From DQG towards DQG+T1+T2, one inequality at a time: H₂AlOH with Al–O at 3.3 Å, (8e, 7o)

The model geometry is planar C2v, with these bond lengths in Å: Al–O 1.67; O–H1 0.95; Al–H2, Al–H3 1.59. Angles: Al–O–H1 180°, H2–Al–O 119°. From there Al–O is set to 3.3 Å, the pieces moving rigidly. H is the Coulomb Hamiltonian of 8 electrons in the 7 natural orbitals of a ¹A₁ CASSCF/def2-SVP solution, with 8 inner orbitals (5 a₁, 1 b₁, 2 b₂) kept full. This finite model is defined by its integrals in double precision, and its lower bounds say nothing about the continuum.

Orbitals (C2v labels; main atomic weights; outer means beyond the valence shells):
1 (b₂): O 2p
2 (a₁): mainly s; O 2s 82%, H1 1s 16%
3 (b₁): O 2pπ
4 (a₁): σ(Al–O, O–H1); O 2p 70%, H1 1s 19%
5 (a₁): σ*(Al–O, O–H1); H1 1s 30%, O 2p 23%, non-valence 27%
6 (b₁): outer O p
7 (a₁): partly outer O s

The determinant Φ with occupations |2222000⟩ lies at −318.1612 hartree. E is H's lowest singlet eigenvalue, in millihartree (mEh) from there, and −E will be called the correlation energy. Starting from the DQG lower bound, how much does each short violated inequality of type T1 or T2 buy?

Energy bounds are rounded outwards (lower ones down, upper ones up). The gaps and percentages that follow come from the printed numbers.

⟨H⟩ is linear in the one- and two-electron density matrices (the moments), so its minimum under conditions that every state obeys is a lower bound, here certified in interval arithmetic. The minimizing moments are called the optimum. With annihilators a, occupations n = a†a and their total N, ⟨B†B⟩ ≥ 0 for any linear combination B of monomials aa (D), a†a† (Q) or a†a (G). For aaa (T1) or a†aa (T2), the three-electron terms cancel in ⟨B†B + BB†⟩ ≥ 0. The moments are spin-invariant, and obey the sum rules ⟨X(N − 8)⟩ = ⟨XS_z⟩ = 0 for X = 1 or a†a.

Full CI (152 ¹A₁ functions) gives a state Ψ with the leading weights |2222000⟩ 0.966, |2211110⟩ 0.0084, |2220200⟩ 0.0061, |2202020⟩ 0.0057, |2121101⟩ 0.0048, |2112011⟩ 0.0046 and occupations 1.999, 1.987, 1.973, 1.972, 0.028, 0.026, 0.015. Ψ proves E ≤ −84.723 and is numerically exact, so a lower bound's gap to that is its own slack. DQG gives E ≥ −90.70, a gap of 7.1% of the correlation energy, and DQG+T1+T2 gives E ≥ −85.000 (0.33%, in 1.9 s). Each step below finds a few monomials that expose a violation in the last optimum, imposes the condition on all their combinations (a small block of its matrix), and minimizes again. Progress is given as a share of the way from DQG to DQG+T1+T2. Moments are uncertified, and those of the DQG optimum include the occupations 1.998, 1.985, 1.970, 1.969, 0.031, 0.029, 0.017.

Step 1. The optimum violates T1 on orbitals 4 [σ(Al–O, O–H1)], 5 [σ*(Al–O, O–H1)] and 7 [partly outer O s]. For B = a₇↓a₅↑a₄↑ (braces are anticommutators), {B†, B} = n₄↑n₅↑n₇↓ + (1−n₄↑)(1−n₅↑)(1−n₇↓) = 1 − n₄↑ − n₅↑ − n₇↓ + n₄↑n₅↑ + n₄↑n₇↓ + n₅↑n₇↓ has the mean 0.0012 in Ψ, but −0.0009 in that optimum. Then E ≥ −90.61, up by 0.09, and 1.6% of the way.

Step 2. The optimum violates T1 on orbitals 2 [mainly s], 3 [O 2pπ] and 6 [outer O p]. For B = a₆↑a₃↑a₂↑, {B†, B} = n₂↑n₃↑n₆↑ + (1−n₂↑)(1−n₃↑)(1−n₆↑) = 1 − n₂↑ − n₃↑ − n₆↑ + n₂↑n₃↑ + n₂↑n₆↑ + n₃↑n₆↑ has the mean 0.0003 in Ψ, but −0.0006 in that optimum. Then E ≥ −90.57, up by 0.04, and 2.3% of the way.

Step 3. The optimum violates T2 on orbitals 2 [mainly s], 3 [O 2pπ], 6 [outer O p] and 7 [partly outer O s]. Take B₁ = a†₂↓a₇↑a₆↑, B₂ = a†₇↓a₆↑a₂↑ and B₃ = a†₇↓a₇↑a₃↑.
rounded mean of | Ψ | after step 2
{B₁†, B₁} = (1−n₂↓)n₆↑n₇↑ + n₂↓(1−n₆↑)(1−n₇↑) = n₂↓ − n₂↓n₆↑ − n₂↓n₇↑ + n₆↑n₇↑ | 0.9770 | 0.9772
{B₂†, B₂} = n₂↑n₆↑(1−n₇↓) + (1−n₂↑)(1−n₆↑)n₇↓ | 0.0114 | 0.0106
{B₃†, B₃} = n₃↑n₇↑(1−n₇↓) + (1−n₃↑)(1−n₇↑)n₇↓ | 0.0059 | 0.0054
{B₁†, B₂} = [n₆↑ + (1−n₆↑)]a†₇↑a†₇↓a₂↓a₂↑ = a†₇↑a†₇↓a₂↓a₂↑ | −0.0287 | −0.0214
{B₁†, B₃} = [n₇↑ + (1−n₇↑)]a†₆↑a†₇↓a₃↑a₂↓ = a†₆↑a†₇↓a₃↑a₂↓ | −0.0398 | −0.0475
{B₂†, B₃} = [(1−n₇↓) + n₇↓]a†₂↑a†₆↑a₇↑a₃↑ = a†₂↑a†₆↑a₇↑a₃↑ | 0.0070 | 0.0078
For B = B₁ − 10B₂ + 17B₃, the last column gives ⟨B†B + BB†⟩ = 0.9772 + 100×0.0106 + 289×0.0054 + 20×0.0214 − 34×0.0475 − 340×0.0078 = −0.2412, against 0.6629 in Ψ. Then E ≥ −90.31, up by 0.26, and 6.8% of the way.

Step 4. The optimum violates T2 on orbitals 4 [σ(Al–O, O–H1)], 5 [σ*(Al–O, O–H1)] and 7 [partly outer O s]. Take B₁ = a†₅↓a₇↑a₄↑ and B₂ = a†₇↓a₅↑a₄↑.
rounded mean of | Ψ | after step 3
{B₁†, B₁} = n₄↑(1−n₅↓)n₇↑ + (1−n₄↑)n₅↓(1−n₇↑) = n₅↓ − n₄↑n₅↓ + n₄↑n₇↑ − n₅↓n₇↑ | 0.0105 | 0.0108
{B₂†, B₂} = n₄↑n₅↑(1−n₇↓) + (1−n₄↑)(1−n₅↑)n₇↓ | 0.0017 | 0.0010
{B₁†, B₂} = −[n₄↑ + (1−n₄↑)]a†₇↑a†₇↓a₅↓a₅↑ = −a†₇↑a†₇↓a₅↓a₅↑ | −0.0033 | −0.0044
In the last column the cross term's size exceeds the Cauchy–Schwarz limit √(0.0108×0.0010) = 0.0033. For B = B₁ + 2B₂, ⟨B†B + BB†⟩ = 0.0108 + 4×0.0010 − 4×0.0044 = −0.0028, against 0.0041 in Ψ. Then E ≥ −90.26, up by 0.05, and 7.7% of the way.

Step 5. The optimum violates T1 on orbitals 2 [mainly s], 4 [σ(Al–O, O–H1)], 5 [σ*(Al–O, O–H1)] and 7 [partly outer O s]. Take B₁ = a₇↓a₇↑a₅↑, B₂ = a₅↑a₂↓a₂↑ and B₃ = a₅↑a₄↓a₄↑.
rounded mean of | Ψ | after step 4
{B₁†, B₁} = n₅↑n₇↑n₇↓ + (1−n₅↑)(1−n₇↑)(1−n₇↓) = 1 − n₅↑ − n₇↑ − n₇↓ + n₅↑n₇↑ + n₅↑n₇↓ + n₇↑n₇↓ | 0.9763 | 0.9769
{B₂†, B₂} = n₂↑n₂↓n₅↑ + (1−n₂↑)(1−n₂↓)(1−n₅↑) | 0.0116 | 0.0119
{B₃†, B₃} = n₄↑n₄↓n₅↑ + (1−n₄↑)(1−n₄↓)(1−n₅↑) | 0.0016 | 0.0013
{B₁†, B₂} = [n₅↑ + (1−n₅↑)]a†₇↑a†₇↓a₂↓a₂↑ = a†₇↑a†₇↓a₂↓a₂↑ | −0.0287 | −0.0255
{B₁†, B₃} = [n₅↑ + (1−n₅↑)]a†₇↑a†₇↓a₄↓a₄↑ = a†₇↑a†₇↓a₄↓a₄↑ | −0.0292 | −0.0376
{B₂†, B₃} = [n₅↑ + (1−n₅↑)]a†₂↑a†₂↓a₄↓a₄↑ = a†₂↑a†₂↓a₄↓a₄↑ | 0.0026 | 0.0041
For B = B₁ − 5B₂ + 20B₃, the last column gives ⟨B†B + BB†⟩ = 0.9769 + 25×0.0119 + 400×0.0013 + 10×0.0255 − 40×0.0376 − 200×0.0041 = −0.2746, against 0.5053 in Ψ. Then E ≥ −90.21, up by 0.05, and 8.6% of the way.

Step 6. The optimum violates T1 on orbitals 2 [mainly s], 3 [O 2pπ], 4 [σ(Al–O, O–H1)], 5 [σ*(Al–O, O–H1)], 6 [outer O p] and 7 [partly outer O s]. Take B₁ = a₇↑a₅↑a₃↑, B₂ = a₆↑a₅↑a₂↑ and B₃ = a₆↑a₅↑a₄↑.
rounded mean of | Ψ | after step 5
{B₁†, B₁} = n₃↑n₅↑n₇↑ + (1−n₃↑)(1−n₅↑)(1−n₇↑) = 1 − n₃↑ − n₅↑ − n₇↑ + n₃↑n₅↑ + n₃↑n₇↑ + n₅↑n₇↑ | 0.0104 | 0.0117
{B₂†, B₂} = n₂↑n₅↑n₆↑ + (1−n₂↑)(1−n₅↑)(1−n₆↑) | 0.0056 | 0.0051
{B₃†, B₃} = n₄↑n₅↑n₆↑ + (1−n₄↑)(1−n₅↑)(1−n₆↑) | 0.0014 | 0.0011
{B₁†, B₂} = [n₅↑ + (1−n₅↑)]a†₃↑a†₇↑a₆↑a₂↑ = a†₃↑a†₇↑a₆↑a₂↑ | 0.0070 | 0.0078
{B₁†, B₃} = [n₅↑ + (1−n₅↑)]a†₃↑a†₇↑a₆↑a₄↑ = a†₃↑a†₇↑a₆↑a₄↑ | −0.0008 | −0.0015
{B₂†, B₃} = [n₅↑n₆↑ − (1−n₅↑)(1−n₆↑)]a†₂↑a₄↑ = −(1 − n₅↑ − n₆↑)a†₂↑a₄↑ | −0.0002 | 0.0003
For B = 2B₁ − 3B₂ + 2B₃, the last column gives ⟨B†B + BB†⟩ = 4×0.0117 + 9×0.0051 + 4×0.0011 − 12×0.0078 − 8×0.0015 − 12×0.0003 = −0.0121, against 0.0096 in Ψ. Then E ≥ −90.08, up by 0.13, and 11% of the way.

Step 7. The optimum violates T2 on orbitals 3 [O 2pπ], 4 [σ(Al–O, O–H1)], 5 [σ*(Al–O, O–H1)], 6 [outer O p] and 7 [partly outer O s]. Take B₁ = a†₄↓a₇↑a₃↑, B₂ = a†₅↓a₇↑a₆↑ and B₃ = a†₇↓a₆↑a₅↑, with {B₁†, B₃} = 0.
rounded mean of | Ψ | after step 6
{B₁†, B₁} = n₃↑(1−n₄↓)n₇↑ + (1−n₃↑)n₄↓(1−n₇↑) = n₄↓ − n₃↑n₄↓ + n₃↑n₇↑ − n₄↓n₇↑ | 0.0114 | 0.0115
{B₂†, B₂} = (1−n₅↓)n₆↑n₇↑ + n₅↓(1−n₆↑)(1−n₇↑) | 0.0090 | 0.0080
{B₃†, B₃} = n₅↑n₆↑(1−n₇↓) + (1−n₅↑)(1−n₆↑)n₇↓ | 0.0050 | 0.0044
{B₁†, B₂} = [n₇↑ + (1−n₇↑)]a†₃↑a†₅↓a₆↑a₄↓ = a†₃↑a†₅↓a₆↑a₄↓ | 0.0075 | 0.0080
{B₂†, B₃} = [n₆↑ + (1−n₆↑)]a†₇↑a†₇↓a₅↓a₅↑ = a†₇↑a†₇↓a₅↓a₅↑ | 0.0033 | 0.0044
For B = B₁ − 2B₂ + 2B₃, the last column gives ⟨B†B + BB†⟩ = 0.0115 + 4×0.0080 + 4×0.0044 − 4×0.0080 − 8×0.0044 = −0.0061, against 0.0110 in Ψ. Then E ≥ −89.98, up by 0.10, and 13% of the way.

Step 8. The optimum violates T1 on orbitals 2 [mainly s], 3 [O 2pπ], 4 [σ(Al–O, O–H1)], 6 [outer O p] and 7 [partly outer O s]. Take B₁ = a₇↑a₄↑a₂↑, B₂ = a₆↑a₄↑a₃↑ and B₃ = a₆↑a₃↑a₂↑.
rounded mean of | Ψ | after step 7
{B₁†, B₁} = n₂↑n₄↑n₇↑ + (1−n₂↑)(1−n₄↑)(1−n₇↑) = 1 − n₂↑ − n₄↑ − n₇↑ + n₂↑n₄↑ + n₂↑n₇↑ + n₄↑n₇↑ | 0.00132 | 0.00089
{B₂†, B₂} = n₃↑n₄↑n₆↑ + (1−n₃↑)(1−n₄↑)(1−n₆↑) | 0.00059 | 0.00077
{B₃†, B₃} = n₂↑n₃↑n₆↑ + (1−n₂↑)(1−n₃↑)(1−n₆↑) | 0.00027 | 0.00000
{B₁†, B₂} = [n₄↑ + (1−n₄↑)]a†₂↑a†₇↑a₆↑a₃↑ = a†₂↑a†₇↑a₆↑a₃↑ | 0.00073 | 0.00090
{B₁†, B₃} = [n₂↑ + (1−n₂↑)]a†₄↑a†₇↑a₆↑a₃↑ = a†₄↑a†₇↑a₆↑a₃↑ | −0.00021 | −0.00027
{B₂†, B₃} = −[n₃↑n₆↑ − (1−n₃↑)(1−n₆↑)]a†₄↑a₂↑ = (1 − n₃↑ − n₆↑)a†₄↑a₂↑ | −0.00015 | 0.00035
For B = B₁ − B₂ + B₃, the last column gives ⟨B†B + BB†⟩ = 0.00089 + 0.00077 + 0.00000 − 2×0.00090 − 2×0.00027 − 2×0.00035 = −0.00138, against 0.00060 in Ψ. Then E ≥ −89.90, up by 0.08, and 14% of the way.

Some later steps, taken in the same way:
step | type | the block's lowest eigenvalue | E ≥ | of the way | gap over −E
10 | T1 | −0.00047 | −89.88 | 14% | 6.1%
15 | T2 | −0.00065 | −89.77 | 16% | 6.0%
20 | T1 | −0.00020 | −89.66 | 18% | 5.8%
30 | T1 | −0.00049 | −89.05 | 29% | 5.1%
40 | T2 | −0.000082 | −88.84 | 33% | 4.9%

At step 10, withdrawing the block of step 1, 2, 3, 4, 5, 6, 7 or 8 would cost under 0.01, under 0.01, 0.24, under 0.01, 0.12, 0.19, 0.06 or 0.10 mEh. After step 40, the whole matrices still have an eigenvalue of −0.0017 in T1 and −0.0023 in T2.